Li²⁺ in a spherical cavity with a Robin wall: Temple and Lehmann bounds

In atomic units, H = −½∇² − 3/r acts in the 3D continuum region r < 2, with ∂ψ/∂r = −ψ at r = 2. Enclose E, the lowest level with ℓ = 0. Levels are counted within that sector.

Bounds, including intermediate ones, are rounded outwards (lower ones down, upper ones up). Gaps and percentages come from the printed numbers.

If E < ρ ≤ E₂, the second level, then (H − E)(H − ρ) ≥ 0. That gives Temple's E ≥ ⟨H⟩ − variance/(ρ − ⟨H⟩) whenever ⟨H⟩ < ρ. A polynomial with one node whose local energy Hψ/ψ is proved to exceed −1.01 shows that E₂ does too. Rounding down, take ρ = −1.1.

Put r = 2x and write the radial function as f(x). On 0 < x < 1,
  Hf = [−x f″ − 2f′ − 12f]/(8x).
The measure is x² dx, and f needs f′(1) = −2f(1). The first four basis functions are
  f₁ = 3 − 2x,  Hf₁ = −4/x + 3
  f₂ = 4x − 3x²,  Hf₂ = −1/x − 15/4 + (9/2)x
  f₃ = 5x² − 4x³,  Hf₃ = −15/4 − (3/2)x + 6x²
  f₄ = 6x³ − 5x⁴,  Hf₄ = −9x + (7/2)x² + (15/2)x³
i, j | ⟨fᵢ, fⱼ⟩ | ⟨fᵢ, Hfⱼ⟩ | ⟨Hfᵢ, Hfⱼ⟩
1, 1 | 4/5 | −11/6 | 7
1, 2 | 3/5 | −17/15 | 29/8
2, 2 | 17/35 | −11/15 | 41/20
1, 3 | 10/21 | −4/5 | 89/40
2, 3 | 17/42 | −73/140 | 7/5
3, 3 | 22/63 | −5/14 | 153/140
1, 4 | 11/28 | −64/105 | 8/5
2, 4 | 29/84 | −661/1680 | 307/280
3, 4 | 11/36 | −85/336 | 271/280
4, 4 | 3/11 | −10/63 | 547/560

Alone, f₁ has ⟨H⟩ = −55/24 ≈ −2.29 and variance 3.498. Subtracting 3.498/1.19 ≈ 2.94 gives E ≥ −5.23.
The 2×2 secular equation 10ε² + 41ε + 21 = 0 has roots −3.5000 and −0.60000 (rounded up), so E ≤ −3.5000. Lehmann's vector, which maximizes the Temple bound, is near
  f = 2f₁ + f₂ = 6 − 3x²,
  Hf = −9/x + 9/4 + (9/2)x,
with ⟨H⟩ = −147/71 ≈ −2.070 and variance 3.034. Subtracting 3.034/0.97 ≈ 3.13 gives E ≥ −5.20.
The 3×3 secular equation 800ε³ + 1540ε² − 10164ε − 10395 = 0 has roots −4.2097, −0.95322 and 3.2381 (rounded up), so E ≤ −4.2097. Lehmann's vector is near
  f = 2f₂ − f₃ = 8x − 11x² + 4x³,
  Hf = −2/x − 15/4 + (21/2)x − 6x²,
with ⟨H⟩ = −759/424 ≈ −1.790 and variance 2.283. Subtracting 2.283/0.69 ≈ 3.31 gives E ≥ −5.10.
The 4×4 secular equation 840ε⁴ − 6688ε³ − 32208ε² + 89496ε + 114939 = 0 has roots −4.4574, −1.0058, 2.8995 and 10.526 (rounded up), so E ≤ −4.4574. Lehmann's vector is near
  f = f₁ − f₂ + 2f₃ − f₄ = 3 − 6x + 13x² − 14x³ + 5x⁴,
  Hf = −3/x − 3/4 + (3/2)x + (17/2)x² − (15/2)x³,
with ⟨H⟩ = −43175/20056 ≈ −2.15 and variance 3.064. Subtracting 3.064/1.05 ≈ 2.92 gives E ≥ −5.07.

More polynomials close the gap, which is given relative to Δ = E₂ − E ≈ 3.49:
functions | Ritz upper | Temple with Ritz's vector | Lehmann lower | gap/Δ | seconds
1 | −2.2 | −5.3 | −5.3 | 0.89 | 0.001
2 | −3.4 | −7.2 | −5.2 | 0.52 | 0.001
3 | −4.20 | −6.68 | −5.10 | 0.26 | 0.003
4 | −4.45 | −5.26 | −4.99 | 0.15 | 0.003
6 | −4.5042 | −4.5171 | −4.5116 | 0.0021 | 0.006
8 | −4.504484 | −4.504527 | −4.504504 | 5.7e-6 | 0.01
11 | −4.50448521995 | −4.50448522102 | −4.50448522034 | 1.1e-10 | 0.02

At ρ = −1.1, raising the lower bound from −4.99 to −4.50448522034 closes 90% of the 4-function gap.

Local-energy bounds on the same level as the outer wall moves:
outer wall's r | lower | upper
1.4 | −4.5838 | −4.5837
1.8 | −4.5123 | −4.5122
2 | −4.5045 | −4.5044
2.6 | −4.5003 | −4.5002
Enlarging the cavity from 1.4 to 1.8 raises the level, which couldn't happen with ψ = 0 on that wall.